Building a superpotential for the Lennard-Jones (8,4) potential in two dimensions, one function at a time

In the continuum in two dimensions, H = −∇² + V(r) (ħ = 1, mass ½), with V(r) = 1000(1/r⁸ − 2/r⁴). Bound the lowest level E with m = 0 and with |m| = 2 by factorizing H. Errors are relative to the binding energy.

Bounds are rounded outwards (lower ones down, upper ones up). Errors come from the printed numbers, unless stated otherwise; those marked "under" are worst cases, rounded up.

For m = 0 and any φ(r), let A = d/dr − 1/(2r) + φ. On reduced radial functions H = A†A + L, where L = V + φ′ + φ/r − φ², so E ≥ inf L (Barta), as A†A ≥ 0. If the solution of Au = 0 has a finite norm and energy, it gives the upper bound ⟨L⟩. Maximizing inf L is a convex problem. Of 30 candidate terms, each step adds the one that does best and can be rounded and proved in interval arithmetic, with near ties going to the shorter formula. A few of the others, picked by rank, are compared with it, using unrounded and uncertified optima. The tables give each step's bounds, L at a few radii, and the time to round and prove the lower bound. Errors are measured from the middle of the node count's interval.

1. Alone, r e^(−4r²) leaves an error of 13%. Using e^(−5r) instead would make it about the same, and using 1/r⁴ instead would make it about the same. With φ = −154r e^(−4r²), L = 1000/r⁸ − 2000/r⁴ − 308e^(−4r²) + 1232r²e^(−4r²) − 23716r²e^(−8r²) ≥ −992, tightest at r ≈ 1.0.
2. Adding r/(4 + r²) removes 97% of the error. That gain would be 99.8% as large with r e^(−0.5r), 98% with e^(−0.2r) and 87% with 1/r⁴. With φ = −915r e^(−4r²) + 73.5r/(4 + r²), L = 1000/r⁸ − 2000/r⁴ + 147/(4 + r²) − 5549.25r²/(4 + r²)² − 1830e^(−4r²) + 7320r²e^(−4r²) + 134505r²e^(−4r²)/(4 + r²) − 837225r²e^(−8r²) ≥ −882.3, tightest at r ≈ 0.91 and 1.1.
3. Adding 1/r⁴ removes 80% of the error. That gain would be 89% as large with e^(−5r), 66% with 1/(2 + r) and 38% with r e^(−0.04r²). With φ = −308r e^(−4r²) + 110.7r/(4 + r²) − 18.444/r⁴, L = 659.818864/r⁸ + 55.332/r⁵ − 2000/r⁴ + 4083.5016/(r³(4 + r²)) + 221.4/(4 + r²) − 12475.89r²/(4 + r²)² − 11361.504e^(−4r²)/r³ − 616e^(−4r²) + 2464r²e^(−4r²) + 68191.2r²e^(−4r²)/(4 + r²) − 94864r²e^(−8r²) ≥ −879.41, tightest at r ≈ 0.97 and 1.1.
4. Adding a constant removes 99% of the error. That gain would be 99% as large with e^(−2r). With φ = −5.4r e^(−4r²) + 3.44r/(4 + r²) − 31.5354/r⁴ + 28.9581, φ′ = 5.4(8r² − 1)e^(−4r²) − 3.44(2 + r)(r − 2)/(4 + r²)² + 126.1416/r⁵ and L ≥ −878.6989, tightest at r ≈ 0.93 and 1.1.

A validated node count gives −878.690152 < E < −878.690151.
step | lower | error | upper | error | L(0.9) | L(0.96) | L(1) | L(1.1) | time
1 | −992 | 13% | u ∉ L² | – | −728 | −962 | −991 | −892 | 20 ms
2 | −882.3 | 0.41% | ∞ | – | −881.5 | −880.0 | −880.2 | −879.4 | 50 ms
3 | −879.41 | 0.082% | −878.675 | 0.0017% | −872.47 | −879.39 | −879.18 | −879.38 | 0.1 s
4 | −878.6989 | 0.0010% | −878.6901500 | under 3×10⁻⁷% | −878.6828 | −878.6961 | −878.6944 | −878.6921 | 0.2 s

Refitting without one term multiplies the final unrounded error by 34 (r e^(−4r²)), 14 (r/(4 + r²)), 200 (1/r⁴) and 82 (a constant). At step 4 the dual optimum (uncertified), the lowest-energy distribution that these terms can't rule out, puts probabilities 0.2888, 0.7058 and 0.0054 at r ≈ 0.9391, 1.064 and 2.048. Its ⟨r⟩ ≈ 1.03 and ⟨V⟩ ≈ −938 compare with the true 1.03 and −937.

For |m| = 2, L = V + φ′ + 5φ/r − φ².

1. Alone, r/(25 + r²) leaves an error of 13%. Using r/√(25 + r²) instead would make it about the same, and using r e^(−0.04r²) instead would make it about the same. With φ = 78r/(25 + r²), L = 1000/r⁸ − 2000/r⁴ + 468/(25 + r²) − 6240r²/(25 + r²)² ≥ −992, tightest at r ≈ 1.0.
2. Adding r e^(−4r²) removes 73% of the error. That gain would be 73% as large with e^(−5r). With φ = 305r/(25 + r²) − 654r e^(−4r²), L = 1000/r⁸ − 2000/r⁴ + 1830/(25 + r²) − 93635r²/(25 + r²)² − 3924e^(−4r²) + 5232r²e^(−4r²) + 398940r²e^(−4r²)/(25 + r²) − 427716r²e^(−8r²) ≥ −907, tightest at r ≈ 1.0.
3. Adding r e^(−0.25r²) removes 93% of the error. That gain would be 99.9% as large with r/(4 + r²). With φ = 300r/(25 + r²) − 869r e^(−4r²) + 5.56r e^(−0.25r²), φ′ = −300(5 + r)(r − 5)/(25 + r²)² + 869(8r² − 1)e^(−4r²) + 2.78(2 − r²)e^(−0.25r²) and L ≥ −877.2, tightest at r ≈ 0.93 and 1.1.

A validated node count gives −874.89 < E < −874.88.
step | lower | error | upper | error | L(0.9) | L(0.96) | L(1) | L(1.1) | time
1 | −992 | 13% | ∞ | – | −715 | −959 | −991 | −893 | 20 ms
2 | −907 | 3.7% | ∞ | – | −797 | −896 | −907 | −862 | 60 ms
3 | −877.2 | 0.26% | ∞ | – | −873.1 | −876.5 | −876.0 | −875.7 | 0.1 s

At step 3 the dual optimum (uncertified), the lowest-energy distribution that these terms can't rule out, puts probabilities 0.2880, 0.7115 and 0.0005 at r ≈ 0.939, 1.07 and 4.96. Its ⟨r⟩ ≈ 1.03 and ⟨V⟩ ≈ −936 compare with the true 1.03 and −937.